Lowest level of a quantum-well structure with 150 meV barriers

In this cross-section the outer rectangles reach to infinity. The inner columns are 4, 4 and 3 nm wide, and the inner rows, from the top, 3, 4 and 8 nm high.

  1    2    3    4    5
  6   [7]   8    9   10
 11  [12] [13]  14   15
 16  [17] [18] [19]  20
 21   22  [23]  24   25

Brackets mark the well material, with V = 0 and effective mass m = 0.067. Elsewhere V = 150 meV and m = 0.084. Bound the lowest level E of −∇·c∇ + V in the plane, where c = (38.1/m) meV·nm², and its binding energy below the continuum of the quantum wells. Then bound the probabilities of some well-occupied rectangles.

Bounds, including those on the binding energy and probabilities, are rounded outwards (lower ones down, upper ones up). Gaps, binding energies and the probabilities' ranges come from the printed bounds.

In meV and nm, c = 568.7 in the well and 453.6 outside. Motion along any one column or row costs at least that line's one-dimensional lowest level ε.

line | well widths | ε ≥
column 1, 6, 11, 16, 21 | no well | 150
column 2, 7, 12, 17, 22 | 15 nm | 14.9
column 3, 8, 13, 18, 23 | unbounded | 0
column 4, 9, 14, 19, 24 | 8 nm | 36.1
column 5, 10, 15, 20, 25 | no well | 150
row 1, 2, 3, 4, 5 | no well | 150
row 6, 7, 8, 9, 10 | 4 nm | 75.2
row 11, 12, 13, 14, 15 | 8 nm | 36.1
row 16, 17, 18, 19, 20 | 11 nm | 23.5
row 21, 22, 23, 24, 25 | 4 nm | 75.2

The outermost lines put the continuum's edge between 75.2316 and 75.2317. With ε as the potential along the other axis, and the smaller c throughout, the adiabatic bound is E ≥ 30.9 by columns and 40.0 by rows. Hard walls around an 8×12 nm rectangle give E ≤ 568.7×13π²/576 ≤ 126.7, too high to show binding.

Hersch's method gives each shared border its own number p, and adds p∫ψ² over that border to the energy on one side and −p∫ψ² on the other, which changes nothing in total. Each rectangle then separates into intervals with these Robin coefficients at their ends (c∂ψ/∂n + pψ = 0), and E is at least the lowest rectangle's level. The table gives each interval's two coefficients and its ground state, with rounded constants and coordinates measured within the rectangle, and adds up the exact levels, each rounded down.

rectangle | x ends: ground state | y ends: ground state | level ≥
1 | (open, −139): exp(0.306x) | (−171, open): exp(−0.377y) | 150 − 42.6 − 64.5 = 42.9
2 | (139, 91): cos(0.326x − 0.75) | (−265, open): exp(−0.584y) | 150 + 48.2 − 154.9 = 43.3
3 | (−91, 109): sinh(0.191(4−x) + 1.1) | (−202, open): exp(−0.445y) | 150 − 16.6 − 90.0 = 43.4
4 | (−109, 146): sinh(0.216(3−x) + 0.81) | (−197, open): exp(−0.434y) | 150 − 21.1 − 85.6 = 43.3
5 | (−146, open): exp(−0.322x) | (−165, open): exp(−0.364y) | 150 − 47.0 − 60.1 = 42.9
6 | (open, −219): exp(0.483x) | (−82, 171): sinh(0.0480(3−y) + 0.13) | 150 − 105.8 − 1.1 = 43.1
7 | (219, 76): cos(0.319x − 0.88) | (−133, 265): sinh(0.160(3−y) + 0.36) | 57.8 − 14.7 = 43.1
8 | (−76, 151): sinh(0.109(4−x) + 0.34) | (−214, 202): cosh(0.474(3−y) + 1.7) | 150 − 5.4 − 101.7 = 42.9
9 | (−151, 166): sinh(0.328(3−x) + 1.5) | (−166, 197): sinh(0.358(3−y) + 1.2) | 150 − 48.8 − 58.1 = 43.1
10 | (−166, open): exp(−0.366x) | (−147, 165): sinh(0.318(3−y) + 1.3) | 150 − 60.8 − 45.8 = 43.4
11 | (open, −226): exp(0.498x) | (−31, 82): sin(0.117(4−y) + 0.57) | 150 − 112.7 + 6.2 = 43.5
12 | (226, −6): sin(0.244x + 0.55) | (−46, 133): sin(0.127(4−y) + 0.50) | 33.9 + 9.1 = 43.0
13 | (6, 174): cos(0.238x − 0.044) | (−62, 214): sin(0.138(4−y) + 0.35) | 32.2 + 10.7 = 42.9
14 | (−174, 176): sinh(0.383(3−x) + 2.5) | (−138, 166): sinh(0.299(4−y) + 1.1) | 150 − 66.6 − 40.5 = 42.9
15 | (−176, open): exp(−0.388x) | (−133, 147): sinh(0.290(4−y) + 1.4) | 150 − 68.3 − 38.2 = 43.5
16 | (open, −235): exp(0.518x) | (154, 31): sin(0.181y + 0.49) | 150 − 121.8 + 14.7 = 42.9
17 | (235, −33): sin(0.208x + 0.47) | (161, 46): sin(0.179y + 0.56) | 24.6 + 18.2 = 42.8
18 | (33, 78): cos(0.211x − 0.27) | (115, 62): cos(0.176y − 0.85) | 25.3 + 17.6 = 42.9
19 | (−78, 243): sin(0.172(3−x) + 0.38) | (148, 138): cos(0.215y − 0.88) | 16.7 + 26.4 = 43.1
20 | (−243, open): exp(−0.536x) | (137, 133): cos(0.229y − 0.92) | 150 − 130.2 + 23.7 = 43.5
21 | (open, −157): exp(0.346x) | (open, −154): exp(0.340y) | 150 − 54.4 − 52.3 = 43.3
22 | (157, −151): sinh(0.332x + 1.9) | (open, −161): exp(0.355y) | 150 − 50.0 − 57.2 = 42.8
23 | (151, 164): cos(0.341x − 0.66) | (open, −115): exp(0.202y) | 66.1 − 23.3 = 42.8
24 | (−164, 172): sinh(0.359(3−x) + 1.8) | (open, −148): exp(0.326y) | 150 − 58.6 − 48.3 = 43.1
25 | (−172, open): exp(−0.379x) | (open, −137): exp(0.302y) | 150 − 65.3 − 41.4 = 43.3

Hence E ≥ 42.8, set by rectangles 17, 22 and 23. Subdividing tightens this. Each row below uses the optimal p on its grid for the lower bound, and Rayleigh–Ritz with piecewise biquadratic functions for the upper one. Those end in exponential tails.

parts per inner side | per open side | numbers p | lower | upper | gap/binding | time
1 | 1 | 40 | 42.98 | 43.88 | 2.8% | 5 ms
2 | 2 | 180 | 43.28 | 43.49 | 0.66% | 10 ms
4 | 4 | 760 | 43.400 | 43.456 | 0.18% | 40 ms
8 | 8 | 3120 | 43.435 | 43.450 | 0.047% | 0.2 s
16 | 17 | 13284 | 43.4454 | 43.4491 | 0.012% | 1.1 s

It binds by 31.7825 to 31.7863 meV (the table divides by the first), where the adiabatic bound allows 35.3 and the certificate 32.5.

Add a potential ±v where the ground state has probability P. As a trial state it gives E(±v) ≤ E ± vP, so with E ≤ 43.4491, Hersch's lower bounds on E(+v) and E(−v) confine P.

place | v | E(+v) ≥ | E(−v) ≥ | proved range of P | best trial state
18 | 2 | 44.1258 | 42.7363 | 33.8% to 35.7% | 34.7%
17 | 2 | 43.8766 | 42.9854 | 21.3% to 23.2% | 22.3%
19 | 2 | 43.6600 | 43.2060 | 10.5% to 12.2% | 11.3%
13 | 5 | 43.8470 | 43.0009 | 7.9% to 9.0% | 8.5%
the barrier | 5 | 43.9036 | 42.9507 | 9.0% to 10.0% | 9.5%